Building the Kantorovich potential of three electrons on 6 sites of a square lattice

A finite lattice model has three electrons, at most one per site. The sites are A (0,0), B (1,0), C (0,1), D (1,1), E (0,2), F (1,2):

  A B
  C D
  E F

The softened Coulomb pair energy 200/√(r² + 1) is rounded to w = 141, 115, 89, 82 at squared distances r² = 1, 2, 4, 5. The mean occupations are ρ = A 0.3, B 0.3, C 0.4, D 0.6, E 0.5, F 0.9. A plan is a mixture of configurations (lists of occupied sites) with these means, and V is the least mean repulsion of any plan. No quantum state with these occupations has less.

The pair energies are
    B   C   D   E   F
A 141 141 115  89  82
B     115 141  82  89
C         141 141 115
D             115 141
E                 141

Given any potential u on the sites, call a configuration's repulsion minus its sum of u its net energy. If c is the lowest of the 20 net energies, averaging gives V ≥ c + Σ u_i ρ_i. Start from the potential of ρ less the one unit of charge nearest the site (its own first), rounded: u = A 187, B 195, C 251, D 261, E 233, F 238. The lowest is BCF, with c = 319 − 195 − 251 − 238 = −365, so V ≥ −365 + 702.3 = 337.3.

If every lowest configuration has at most k electrons in a set S, but ρ(S) > k, raising u on S by δ gains δ(ρ(S) − k), until a fuller configuration ties. Each step scans many sets for an S with a large gain. It lists the configurations that are lowest, then one that ties with them soonest and its present net energy.
1. S = DF has ρ = 1.5 but gets 1 from BCF. CDF has 2 there, at 397 − 251 − 261 − 238 = −353, so δ = 12. Now u = (187, 195, 251, 273, 233, 250), c = −377, V ≥ 343.3.
2. S = EF has ρ = 1.4 but gets 1 from BCF, CDF. BEF has 2 there, at 312 − 195 − 233 − 250 = −366, so δ = 11. Now u = (187, 195, 251, 273, 244, 261), c = −388, V ≥ 347.7.
3. S = AF has ρ = 1.2 but gets 1 from BCF, BEF, CDF. ADF has 2 there, at 338 − 187 − 273 − 261 = −383, so δ = 5. Now u = (192, 195, 251, 273, 244, 266), c = −393, V ≥ 348.7.
4. S = ACE has ρ = 1.2 but gets 1 from ADF, BCF, BEF, CDF. ADE has 2 there, at 319 − 192 − 273 − 244 = −390, so δ = 3. Now u = (195, 195, 254, 273, 247, 266), c = −396, V ≥ 349.3.

The lowest configurations can now be mixed into ρ, and such a plan attains the bound:
probability | configuration | repulsion | sum of u
0.4 | CDF | 141 + 115 + 141 = 397 | 793
0.3 | BEF | 82 + 89 + 141 = 312 | 708
0.1 | ADE | 115 + 89 + 115 = 319 | 715
0.1 | ADF | 115 + 82 + 141 = 338 | 734
0.1 | AEF | 89 + 82 + 141 = 312 | 708
Hence V = 0.4·397 + 0.3·312 + 0.1·319 + 0.1·338 + 0.1·312 = 349.3, which is 89.54 below the mean field, Σ_{i<j} w_ij ρ_i ρ_j = 438.84. Relative to that 89.54, the gap was 13% initially, 6.7% after step 1, 1.8% after step 2 and 0.67% after step 3.